Delsarte–Yudin bounds for 46 particles on the sphere S² with the flat-topped repulsion exp(−(r/0.8)⁴)

N = 46 classical particles lie on the unit sphere in ℝ³, and r is the chord between two. The energy E sums exp(−(r/0.8)⁴) over all 1035 pairs, and E₀ is its minimum. Particles may coincide.

Bounds are rounded outwards (lower ones down, upper ones up). Gaps and the slack on the trial come from the printed bounds, and shares of the slack are rounded so that they add up.

Write exp(−(r/0.8)⁴) as f(t), with t = x·y = 1 − r²/2. The zonal polynomials of S² are P₁ = t, P₂ = (3t² − 1)/2, P₃ = (5t³ − 3t)/2, P₄ = (35t⁴ − 30t² + 3)/8, P₅ = (63t⁵ − 70t³ + 15t)/8, … By the addition theorem, each structure factor S_k = 1 + (1/23) Σ_pairs P_k(t) is a sum of squares. For h = Σ c_k P_k,
E = 1058 c₀ − 23 h(1) + Σ_pairs (f − h) + 23 Σ_(k≥1) c_k S_k,
so E₀ ≥ 1058 c₀ − 23 h(1) if h ≤ f and c₁, c₂, … ≥ 0. Numerically f = 0.142 + 0.349 P₁ + 0.379 P₂ + 0.253 P₃ + 0.0733 P₄ − 0.0536 P₅ − 0.0891 P₆ − 0.0603 P₇ + … The negative P₅ term rules out h = f.

Linear programs find h, and interval arithmetic proves h ≤ f. The dual optimum (uncertified) gives a particle w partners at each contact point t, and its first negative S_k shows the least degree worth trying next.
degree | t (w) with w ≥ 0.01 | f(t) | lower bound | next S_k ≤ −0.002 (k ≤ 30) | seconds
1 | −0.022 (45) | 4×10⁻⁵ | 0.03 | S₂ = −21 | 0.02
2 | −1 (11.2), 0.303 (33.8) | <10⁻¹², 0.009 | 6.7 | S₃ = −23 | 0.02
3 | −0.594 (22.1), 0.52 (22.4), 1 (0.48) | 2×10⁻¹¹, 0.105, 1 | 65.3 | S₄ = −15 | 0.02
4 | −1 (3.9), −0.443 (19.3), 0.451 (19.1), 1 (2.8) | <10⁻¹², 1×10⁻⁹, 0.053, 1 | 87.456 | S₅ = −0.39 | 0.03
5 | −1 (3.8), −0.447 (19.2), 0.447 (19.2), 1 (2.8) | <10⁻¹², 1×10⁻⁹, 0.05, 1 | 87.466 | – | 0.04

The best of 300 descents puts the particles on 12 sites, to within r = 0.02: 10 sites holding 4 and 2 sites holding 3. Between sites t runs from −1 to 0.475. Its S_k start 0.022, 0.021, 0.023, 0.055, 0.20, 20, 0.023. Its verified energy gives 87.466 ≤ E₀ ≤ 88.111. Random positions average 146.76, so the correlation energy (the amount that the upper bound saves) is 58.65. Relative to the correlation energy, the gap is 150% at degree 1, 139% at 2, 39% at 3, 1.1% at 4 and 1.1% at 5.

A short certificate is exactly
h = 0.10437 + 0.2783 P₁ + 0.3146 P₂ + 0.2217 P₃ + 0.081 P₄,
with h ≤ f proved on 17 subintervals. It has h(1) = 0.99997 against f(1) = 1, so E₀ ≥ 87.424. Its slack on the trial is 0.687. From unrounded values, the S_k supply 75.0% of that, including S₁ (20.4%), S₂ (22.4%), S₃ (17.3%) and S₄ (14.9%). The table shares out the rest, assigning the trial's pairs to the nearest local minimum of f − h.
t | P₁, P₂, P₃, P₄ | f | h | pairs | share of slack
−1 | −1, 1, −1, 1 | <10⁻¹² | −0.00003 | 88 | 1.7%
−0.444 | −0.444, −0.204, 0.447, −0.194 | 1×10⁻⁹ | −0.00006 | 440 | 8.3%
0.451 | 0.451, −0.195, −0.447, −0.207 | 0.05269 | 0.05268 | 441 | 14.7%
1 | 1, 1, 1, 1 | 1.00000 | 0.99997 | 66 | 0.3%

The same h gives E₀ ≥ 0.052185N² − 0.499985N for every N.
N | lower | trial's sites × occupancy | upper
44 | 79.03 | 8×4 + 4×3 | 80.05
45 | 83.175 | 9×4 + 3×3 | 84.050
46 | 87.424 | 10×4 + 2×3 | 88.111
47 | 91.777 | 11×4 + 1×3 | 92.190
48 | 96.234 | 1×5 + 10×4 + 1×3 | 97.083

Must particles come close? If all pairs have r ≥ r₀, h ≤ f is only needed there, and degree 30 gives E ≥ 87.560 for r₀ = 0.02, E ≥ 88.054 for r₀ = 0.05 and E ≥ 89.93 for r₀ = 0.1. The last exceeds the upper bound, so every ground state has a pair with r < 0.1.